Boundary terms in a cluster bound for the attractive Hubbard model on a chain with hexagons and six sites per cell at n = 1

Spin-½ electrons move on an infinite one-dimensional lattice with sites A, B, C, D, E and F in each cell. Each cell's bonds, with the far end's cell offset in brackets, are of three types:
  α: A–C
  β: A–D, B–C, A–B(1), C–D(1)
  γ: B–F, D–E
Coordination numbers are 3 for A, B, C and D, and 1 for E and F.

  H = −Σ_bonds t T_ij + Σ_sites (U/2) q_i²,

with T_ij = Σ_σ (c†_iσ c_jσ + h.c.) and q_i = n_i − 1. Here t = 1 and U = −4. There is n = 1 electron per site, and e is the ground-state energy per site.

Take the cluster A0 B0 C0 F0 D1, with sites numbered 1 to 5 in that order. Sites are named by position, so B1 is site B of cell 1. Which equalities between the means of equivalent operators raise its lower bound on e most, once the weights of H's own terms are optimized?

Bounds are rounded outwards (lower ones down, upper ones up). Gaps and percentages come from the printed numbers.

Averaging a ground state over the lattice's symmetries keeps its energy and gives equivalent terms equal means. The equivalent sites are A ~ C, B ~ D and E ~ F. So if a cluster operator h has the same total coefficient, for each type of term, as one cell of H, then 6e = ⟨h⟩, which is at least the lowest level λ of h over all sectors of particle number and Sᶻ. Particle–hole symmetry makes a chemical potential unnecessary. A cluster's means refer to the lowest state of h, or to a mixture if there are several. The cluster has the bonds α 13, β 23 35, γ 24. Equal weights give
  h = −T_13 − 2(T_23 + T_24 + T_35) − 2(q_1² + q_2² + q_3² + q_5²) − 4 q_4²,
and e ≥ −2.9187. The largest sector has 100 states. Some of the means that should agree are (uncertified)
  q_1² 0.949, q_3² 0.660;
  T_23 0.842, T_35 1.549.
The optimized weights round to
  h = −T_13 − 2.73 T_23 − 1.27 T_35 − 2 T_24 + 0.09 q_1² − 4.09 q_3² − 3.59 q_2² − 0.41 q_5² − 4 q_4².
With 0, 1, 2, … electrons the lowest levels are about −12.00, −12.79, −15.95, −16.10, −16.753, −16.755, −16.753, −16.10, −15.95, −12.79, −12.00. The proved minimum gives e ≥ −16.7552/6 ≥ −2.7926. A separate certificate, not shown, has less rounded coefficients, and its own minimum over all particle numbers gives −2.7922.

Upper bounds come from trial states. Uncorrelated sites, filled at random so as to minimize just the on-site terms, have energy −2. A BCS state (on-site pair amplitudes up to 0.44) gives e ≤ −2.5282. Matrix-product states of bond dimension 16, 40 and 100 give e ≤ −2.5995, −2.6151 and −2.6197. A gap is the distance from a lower bound to −2.6197, relative to the energy −2 + 2.6197 = 0.6197 gained over the uncorrelated sites.

If operators O₁ and O₂ are equivalent in the lattice, a multiple of O₁ − O₂ may be added to h, and the best one forces ⟨O₁⟩ = ⟨O₂⟩. We write S_i for the spin at i, P_ij = c†_i↑ c†_i↓ c_j↓ c_j↑ + h.c., X_ij = Σ_σ (c†_iσ c_jσ + h.c.)(n_i,−σ − ½), Y_ij = Σ_σ (c†_iσ c_jσ + h.c.)(n_i,−σ − n_j,−σ)², S_ij = ½ c†_i σ c_j + h.c. (σ being the Pauli matrices) and R_kij = c†_k↑ c†_k↓ (c_i↓ c_j↑ + c_j↓ c_i↑) + h.c. For the five types of operator whose means disagree most, among simple ones on up to three orbitals, imposing just the most violated relation gives
  R_315 − R_312, with mean 0.150: e ≥ −2.7877;
  q_3 T_12 − q_3 T_15, with mean 0.150: e ≥ −2.7894;
  q_2 T_15 − q_5 T_12, with mean 0.144: e ≥ −2.7898;
  R_215 − R_512, with mean 0.144: e ≥ −2.7863;
  q_1 q_5 − q_1 q_2, with mean 0.097: e ≥ −2.7913.
Each step below makes such trials and keeps the best, reoptimizing all coefficients. An arrow is a translation, and ~ another symmetry.
step | O₁ | O₂ | their sites | ⟨O₁⟩, ⟨O₂⟩ before | both after | lower bound | its rise as a share of the starting gap
1 | R_215 | R_512 | B0 A0 D1 ~ D1 A0 B0 | 0.120, −0.024 | 0.030 | −2.7863 | 3.4%
2 | q_3 T_12 | q_3 T_15 | C0 A0 B0 ~ C0 A0 D1 | −0.275, −0.494 | −0.357 | −2.7806 | 3.3%
3 | q_1 q_5 | q_1 q_2 | A0 D1 ~ A0 B0 | 0.274, 0.112 | 0.134 | −2.7780 | 1.5%
4 | S_5·S_12 | S_2·S_15 | D1 A0 B0 ~ B0 A0 D1 | −0.006, −0.039 | −0.029 | −2.7759 | 1.2%
5 | P_23 | P_35 | B0 C0 ~ C0 D1 | 0.315, 0.281 | 0.304 | −2.7754 | 0.3%
6 | X_15 | X_12 | A0 D1 ~ A0 B0 | −0.007, −0.040 | −0.035 | −2.7752 | 0.1%
7 | X_21 | X_51 | B0 A0 ~ D1 A0 | −0.058, −0.096 | −0.058 | −2.7747 | 0.3%
8 | Y_35 | Y_23 | C0 D1 ~ B0 C0 | 0.810, 0.793 | 0.796 | −2.7742 | 0.3%
9 | P_12 | P_15 | A0 B0 ~ A0 D1 | 0.134, 0.119 | 0.136 | −2.7740 | 0.1%
10 | q_1² T_35 | q_1² T_23 | A0 C0 D1 ~ A0 B0 C0 | 0.749, 0.741 | 0.745 | −2.7739 | 0.1%
11 | X_52 | X_25 | D1 B0 ~ B0 D1 | −0.064, −0.068 | −0.066 | −2.7739 | 0%

At step 4 the largest mismatch, 0.060 between q_2 T_15 and q_5 T_12, would have gained 0.0004, against 0.0021 for the one kept.

Optimizing the weights of H's terms imposes 3 relations and gives −2.7922. Whole families add to that:
family | more relations | lower bound | share of that gap closed
+ R_kij | 2 | −2.7846 | 4.4%
+ q_k² S_i·S_j | 5 | −2.7863 | 3.4%
+ S_i·S_j | 2 | −2.7880 | 2.4%
+ q_i² q_j² | 2 | −2.7885 | 2.1%
+ q_k T_ij | 2 | −2.7888 | 2.0%
+ P_ij | 2 | −2.7890 | 1.9%
+ S_k·S_ij | 2 | −2.7902 | 1.2%
+ X_ij | 3 | −2.7908 | 0.8%
+ Y_ij | 1 | −2.7908 | 0.8%
+ q_i q_j | 2 | −2.7911 | 0.6%
+ q_k² T_ij | 3 | −2.7918 | 0.2%
+ the families on up to two orbitals together | 12 | −2.7756 | 10%
+ the families on up to three orbitals together | 26 | −2.7733 | 11%
The first eight families' largest mismatches at the optimized weights are R_315 0.442 against R_312 0.292; q_3² S_1·S_2 −0.015 against q_3² S_1·S_5 −0.068; S_1·S_2 −0.013 against S_1·S_5 −0.076; q_1² q_5² 0.571 against q_1² q_2² 0.526; q_3 T_12 −0.292 against q_3 T_15 −0.442; P_15 0.176 against P_12 0.079; S_5·S_12 −0.001 against S_2·S_15 −0.029; X_12 −0.030 against X_15 −0.116.
The last row took 0.5 s from a warm start, and the eleven chosen relations reach 97% of its gain over their starting point.

The gap 0.1536 of the best bound splits among the terms of H by the difference of their uncertified means:
term | coefficient per site | mean in the bound | in the best trial state | part of the gap
q_i² on A and C | −2/3 | 0.6991 | 0.7516 | −0.035
q_i² on B and D | −2/3 | 0.7375 | 0.7546 | −0.011
q_i² on E and F | −2/3 | 0.8355 | 0.8619 | −0.018
T_ij on α bonds | −1/6 | 0.9789 | 1.0741 | −0.016
T_ij on β bonds | −2/3 | 1.0573 | 0.7144 | 0.229
T_ij on γ bonds | −1/3 | 1.1716 | 1.1572 | 0.005

Result: −2.7733 ≤ e ≤ −2.6197, a gap of 25%. The lower bound comes from adding the families on up to three orbitals together, by a separate certificate that is not shown. The best mean-field energy found, −2.5282, is too high by 0.0915 to 0.2451.